Casimir bounds for a Heisenberg magnet on a graph of twelve sites and 13 bonds

Site i has spin sᵢ and spin vector Sᵢ (ħ = 1). Enclose the lowest eigenvalue E₀ of
  (a) H = 3S₁·S₂ + S₁·S₃ + 3S₂·S₄ + 3S₃·S₅ + 2S₄·S₆ + 3S₄·S₇ + 2S₅·S₇ + 3S₆·S₈ + S₇·S₉ + 2S₈·S₁₀ + 3S₉·S₁₀ + 3S₉·S₁₁ + 2S₁₀·S₁₂, with spin 1 on sites 1, 2, 4, 7, 8, 10, 11 and 12; 1/2 on sites 3, 5, 6 and 9
  (b) H = S₁·S₂ + 2S₁·S₃ + 2S₂·S₄ + 2S₃·S₅ + S₄·S₆ + 2S₄·S₇ + S₅·S₇ + S₆·S₈ + S₇·S₉ + S₈·S₁₀ + 2S₉·S₁₀ + 2S₉·S₁₁ + 2S₁₀·S₁₂, with all spins 1/2
  (c) H = 3S₁·S₂ + S₁·S₃ + 2S₂·S₄ + 3S₃·S₅ + 2S₄·S₆ + 3S₄·S₇ + 3S₅·S₇ + 3S₆·S₈ + 3S₇·S₉ + S₈·S₁₀ + S₉·S₁₀ + S₉·S₁₁ + 3S₁₀·S₁₂, with all spins 1/2

Bounds are rounded outwards (lower ones down, upper ones up). Percentages come from the rounded numbers as printed.

(a) Giving each term its own lowest eigenvalue, E₀ ≥ −173/4. Larger blocks can do better, and the addition of angular momenta solves some of them.

If the spins of two groups of sites add up to p ≥ q, the scalar product of their spin vectors is at least −q(p + 1). Allowing stars (a site with some of its neighbours), write H as the sum of the left sides in
  3S₁·S₂ ≥ −3·1·2 = −6
  3S₆·S₈ ≥ −3·(1/2)·2 = −3
  2S₉·S₁₁ ≥ −2·(1/2)·2 = −2
  S₃·(S₁ + S₅) ≥ −(1/2)·(5/2) = −5/4
  S₄·(S₂ + S₇) ≥ −1·3 = −3
  2S₄·(S₂ + S₆ + S₇) ≥ −2·1·(7/2) = −7
  2S₅·(S₃ + S₇) ≥ −2·(1/2)·(5/2) = −5/2
  S₉·(S₇ + S₁₀ + S₁₁) ≥ −(1/2)·4 = −2
  2S₁₀·(S₈ + S₉ + S₁₂) ≥ −7
The shared terms add up: 2 + 1 = 3 for S₉·S₁₁; 1 + 2 = 3 for S₃·S₅, S₂·S₄, S₄·S₇, S₉·S₁₀. So E₀ ≥ −135/4 = −33.75.

For an upper bound, take the state with
  S₁₁ and S₉ coupled to spin 1/2 up, with scalar product −1 and ⟨S₉ᶻ⟩ = −1/6, ⟨S₁₁ᶻ⟩ = 2/3
  S₂ + S₇ (spin 2) and S₁ + S₄ (spin 2) coupled to spin 0, with scalar product −6
  S₈ + S₁₂ (spin 2) and S₆ + S₁₀ (spin 3/2) coupled to spin 1/2 down, with scalar product −9/2 and ⟨S₆ᶻ⟩ = 1/6, ⟨S₈ᶻ⟩ = ⟨S₁₂ᶻ⟩ = −1/2, ⟨S₁₀ᶻ⟩ = 1/3
  the singlet S₃·S₅ = −3/4
In a group of sites at its largest spin p, Sᵢ acts as sᵢ/p times the group's spin, and an inner bond gives sᵢsⱼ. The moments follow from a rule: if spins p and q are coupled to total spin S with Sᶻ = S, the first has the mean z component [S(S+1) + p(p+1) − q(q+1)]/(2S + 2). A bond between separate factors of the state gives ⟨Sᵢᶻ⟩⟨Sⱼᶻ⟩. This gives ⟨H⟩ = 3·(−3/2) + 3·(−3/2) + 3·(−3/4) + 3·(−3/2) + 3·(−3/4) + 2·(−3/2) + 3·(−1/6)·(1/3) + 3·(−1) + 2·(−3/2) = −163/6 ≤ −27.1666.

Hence −33.75 ≤ E₀ ≤ −27.1666, a gap of 24% of the trial energy's depth below the spectrum's mean (at 0).

(b) Term by term, E₀ ≥ −15.

Allowing stars, write H as the sum of the left sides in
  S₆·S₈ ≥ −(1/2)·(3/2) = −3/4
  S₉·S₁₁ ≥ −3/4
  S₁₀·S₁₂ ≥ −3/4
  S₁·(S₂ + S₃) ≥ −(1/2)·2 = −1
  S₃·(S₁ + S₅) ≥ −1
  S₄·(S₂ + S₇) ≥ −1
  S₄·(S₂ + S₆ + S₇) ≥ −5/4
  S₅·(S₃ + S₇) ≥ −1
  S₉·(S₇ + S₁₀ + S₁₁) ≥ −5/4
  S₁₀·(S₈ + S₉ + S₁₂) ≥ −5/4
Here 1 + 1 = 2 for S₉·S₁₁, S₁₀·S₁₂, S₁·S₃, S₃·S₅, S₂·S₄, S₄·S₇, S₉·S₁₀. So E₀ ≥ −10.

For an upper bound, take the state with
  S₂ + S₇ (spin 1) and S₄ coupled to spin 1/2 down, with scalar product −1 and ⟨S₂ᶻ⟩ = ⟨S₇ᶻ⟩ = −1/3, ⟨S₄ᶻ⟩ = 1/6
  S₃ and S₁ + S₅ (spin 1) coupled to spin 1/2 up, with scalar product −1 and ⟨S₁ᶻ⟩ = ⟨S₅ᶻ⟩ = 1/3, ⟨S₃ᶻ⟩ = −1/6
  the singlets S₁₀·S₁₂ = S₆·S₈ = S₉·S₁₁ = −3/4
This gives ⟨H⟩ = (1/3)·(−1/3) + 2·(−1/2) + 2·(−1/2) + 2·(−1/2) + 2·(−1/2) + (1/3)·(−1/3) − 3/4 + 2·(−3/4) + 2·(−3/4) = −287/36 ≤ −7.9722.

Hence −10 ≤ E₀ ≤ −7.9722, a gap of 25% of the trial energy's depth below the spectrum's mean (at 0). Numerically (uncertified) E₀ ≈ −8.9247, so the lower bound has 53% of the slack.

(c) Term by term, E₀ ≥ −87/4.

Allowing stars, write H as the sum of the left sides in
  2S₁·S₂ ≥ −2·(1/2)·(3/2) = −3/2
  S₃·S₅ ≥ −3/4
  2S₆·S₈ ≥ −3/2
  2S₁₀·S₁₂ ≥ −3/2
  S₂·(S₁ + S₄) ≥ −1
  S₃·(S₁ + S₅) ≥ −1
  S₄·(S₂ + S₆ + S₇) ≥ −5/4
  S₅·(S₃ + S₇) ≥ −1
  S₆·(S₄ + S₈) ≥ −1
  2S₇·(S₄ + S₅ + S₉) ≥ −2·(1/2)·(5/2) = −5/2
  S₉·(S₇ + S₁₁) ≥ −1
  S₁₀·(S₈ + S₉ + S₁₂) ≥ −5/4
Here 2 + 1 = 3 for S₁·S₂, S₆·S₈, S₁₀·S₁₂, S₇·S₉; 1 + 1 + 1 = 3 for S₃·S₅; 1 + 1 = 2 for S₂·S₄, S₄·S₆; 1 + 2 = 3 for S₄·S₇, S₅·S₇. So E₀ ≥ −61/4 = −15.25.

For an upper bound, take the state with
  S₇ + S₁₁ (spin 1) and S₄ + S₉ (spin 1) coupled to spin 0, with scalar product −2
  the singlets S₁·S₂ = S₁₀·S₁₂ = S₃·S₅ = S₆·S₈ = −3/4
This gives ⟨H⟩ = 3·(−3/4) + 3·(−3/4) + 3·(−1/2) + 3·(−3/4) + 3·(−1/2) − 1/2 + 3·(−3/4) = −25/2 = −12.5.

Hence −15.25 ≤ E₀ ≤ −12.5, a gap of 22% of the trial energy's depth below the spectrum's mean (at 0). Numerically E₀ ≈ −13.4515, so the lower bound has 65% of the slack.